Bose–Hubbard model on the ruby lattice at filling 1

Each site of the infinite ruby lattice (the 3.4.6.4 tiling) holds any number of bosons, n = b†b. A site has 2 hexagon bonds and 2 triangle bonds.
H = −Σ_hexagon K_ij − ¼ Σ_triangle K_ij + Σ u_i, with K_ij = b_i†b_j + h.c. and u = (3/2)n(n − 1).
Bound e, the lowest energy per site at mean density ⟨n⟩ = 1.

Bounds and percentage ranges are rounded outwards (lower ends down, upper ends up). Gaps and other percentages come from the printed numbers.

Anderson's bound writes H as a sum of overlapping cluster Hamiltonians h, each at least its lowest level. Single bonds need no chemical potential here. Each h conserves N = Σ n, so small N can be diagonalized (levels at or near the minimum are rounded down, to certified floors). For the tail of large N, h is bounded by a sum of one-site floors, since ±K_ij ≤ n_i + n_j.
A hexagon bond has h = −K₁₂ + 0.4(u₁ + u₂). On |1, 1⟩, |2, 0⟩ (symmetrized) it is [0, −2; −2, 1.2]. For N = 0…4 the lowest levels are 0, −1, −1.4881, −1.4, −0.734. For whole n the floor is 0.6n² − 1.6n ≥ n − 2.8 on each end, so h ≥ N − 5.6, which is at least −0.6 from N = 5 on.
A triangle bond has 1/4 times the h of a hexagon bond.
So e ≥ −1.4881 − 0.3721 ≥ −1.861.

For the star of bonds around a site, let h be 0.59u + 0.05n at the centre, plus the mean of 0.35u + 0.27n − K over its 2 hexagon neighbours, plus the mean of 0.06u + 0.12n − 0.25K over its 2 triangle neighbours. For N = 0…8 the lowest levels are 0, −0.64, −0.958, −1.101, −1.154, −1.1561, −1.114, −1.029, −0.903, and none is below −0.737 from there to N = 12. For whole n the floor is 0.885n² − 2.085n ≥ 0.2n − 1.4 on the centre, 0.2625n² − 0.6275n ≥ 0.2n − 0.605 on each of 2 tips and 0.045n² − 0.11n ≥ 0.2n − 0.525 on each of 2 tips, so h ≥ 0.2N − 3.66, which is at least −1.06 from N = 13 on. The stars add up to H with u replaced by u + 0.44n, so e ≥ −0.44 − 1.1561 ≥ −1.597.

Trial states bound e from above. The best Gutzwiller product of one-site states that was found has probabilities P(0), P(1), … ≈ 0.248, 0.530, 0.198, 0.023, 0.001, <0.001, … with |⟨b⟩| = 0.95. From its unrounded amplitudes, on-site energy 0.8233 and hopping −2.2481 give e ≤ −1.424. Products of clusters of 2 sites, holding 1/2 of the hexagon bonds, give −1.449. Those of 3 sites, holding 2/3 of the hexagon bonds, give −1.460. Those of 4 sites, holding 2/3 of the hexagon bonds and 1/6 of the triangle bonds, give −1.461.

In the table, a cluster's bonds first have equal weights within a class, each with its share of its ends. Then each u, n and bond gets its own weight. The chemical potential is optimized for every entry. Sectors up to the listed N (lower for a row's smaller clusters) are certified one by one, on symmetric states, which hold the lowest level by Perron–Frobenius. A star's rim is the bonds among its tips. Gaps from the reweighted bounds to −1.461 are relative to T = 2.25, the size of the hopping energy in the cluster product.
clusters | sites | N ≤ | states in the largest sector | e ≥ (equal) | e ≥ (reweighted) | gap | seconds
bonds | 2, 2 | 24 | 13 | −1.861 | −1.861 | 18% | 0.1
triangles + hexagon bonds | 3, 2 | 8 | 10 | −1.828 | −1.824 | 16% | 0.1
4-rings | 4 | 10 | 76 | −1.674 | −1.674 | 9.5% | 0.07
stars | 5 | 13 | 756 | −1.601 | −1.597 | 6.0% | 0.7
stars with their rims | 5 | 13 | 756 | −1.615 | −1.597 | 6.0% | 0.6

Once averaged over the lattice's symmetries, a state has the same ⟨n⟩, ⟨u⟩ and ⟨K⟩ throughout each class, and reweighting exploits that. The optimum of the equally weighted stars has these uncertified averages:
part | averages | its best share of the class's u or K
α: 1 site of degree 4 | ⟨n⟩ = 1.00, ⟨u⟩ = 0.74 | 0.59
β: 2 sites of degree 1 | ⟨n⟩ = 1.01, ⟨u⟩ = 0.68 | 0.35
γ: 2 sites of degree 1 | ⟨n⟩ = 1.00, ⟨u⟩ = 0.59 | 0.06
2 hexagon bonds α–β | ⟨K⟩ = 1.87 | 1.00
2 triangle bonds α–γ | ⟨K⟩ = 1.73 | 1.00
After reweighting, ⟨u⟩ = 0.71 on sites, ⟨K⟩ = 1.86 on hexagon bonds and ⟨K⟩ = 1.76 on triangle bonds. Leaving the weights of n or of u unoptimized gives −1.598 or −1.601. With all weights free, also making equivalent sites agree on every P(n) up to n = 4 adds nothing visible. At the reweighted optimum (−1.597) the 5-site cluster has N = 5, and P(n) ≈ 0.222, 0.571, 0.193, 0.014, <0.001, … on a site of degree 4, against 0.240, 0.542, 0.197, 0.020, 0.001, <0.001, … in the cluster product. Thus −1.597 ≤ e ≤ −1.461, and the Gutzwiller bound is too high by 1.6% to 7.7% of T.

With the hopping scaled by s, using reweighted stars:
s | e ≥ | Gutzwiller e ≤ | its largest |⟨b⟩|
1/4 | −0.120 | −0.016 | 0.52
1/2 | −0.511 | −0.374 | 0.86
3/4 | −1.032 | −0.876 | 0.92
5/4 | −2.180 | −1.996 | 0.96
3/2 | −2.775 | −2.580 | 0.97
2 | −3.983 | −3.773 | 0.98
As e is concave in s, the true hopping energy at s = 1 is at least (−3.983 + 1.461)/1 = −2.522 and at most (−1.461 + 0.511)/0.5 = −1.9.